Onsager's bound for 16 ions in an anisotropic harmonic trap

16 classical point ions move in three dimensions, each of charge q = 1. A pair at distance r has the energy qq′/r, and the trap gives each particle (x² + 9y² + 9z²)/2. Enclose the lowest energy E₀.

Bounds are rounded outwards (lower ones down, upper ones up), and the balanced spring constants down. Gaps come from the printed bounds.

Onsager's idea is to smear each charge over a ball of radius a. By Newton's theorem that can only lower the repulsions, and it adds the self-energy 3q²/(5a). The result is a charged fluid, whose energy is convex in its density, so it can't lie below the fluid's equilibrium.

The fluid. A uniform ellipsoid with charge Q = 16 cancels the trap if its semi-axes have the product 3Q/19 = 48/19 and its depolarizing factors are 1/19, 9/19 and 9/19. The semi-axes X, Y, Z = 4.0968, 0.7853, 0.7853 balance spring constants of 0.9999, 8.9993, 8.9993, just below the true ones, which keeps the bound valid. Its energy is 0.9Q² R_F(X², Y², Z²) = 230.4 × 0.580907 ≈ 133.841, with Carlson's elliptic integral.

Smearing also raises a particle's trap energy by (19/10)qa². The two costs are least at a³ = (3/19)q, when the ball has the fluid's density, and then total 0.9q²/a. So a = 0.5405, and with the unrounded a each particle costs 1.66515. Subtracting 26.642 gives E₀ ≥ 107.19.

The best of 300 numerical descents gives 107.19 ≤ E₀ ≤ 108.27. Smearing adds 0.9348 to each of its second moments Σqx², which the table compares with the fluid's.
axis | fluid's edge | farthest particle | fluid's moment | crystal's | smeared crystal's
x | 4.10 | 3.28 | 53.71 | 52.09 | 53.02
y | 0.79 | 0.45 | 1.973 | 1.063 | 1.998
z | 0.79 | 0.44 | 1.973 | 1.169 | 2.104

Overlapping balls account for 11.9% of the gap (uncertified, from unrounded values): 30 pairs within 1.08, the closest at 0.77. The rest is the smeared crystal's energy above the fluid's. Relative to the correlation energy, 25.57, by which the crystal undercuts the 133.841 of the fluid, the gap is 4.2%. Other shapes, each at its best size, do no better:
smearing | lower bound | gap
hollow spheres | 105.86 | 9.4%
Gaussian clouds | 106.29 | 7.7%

By the virial theorem the trap holds a third of E₀, so in any ground state its energy is between 35.73 and 36.09.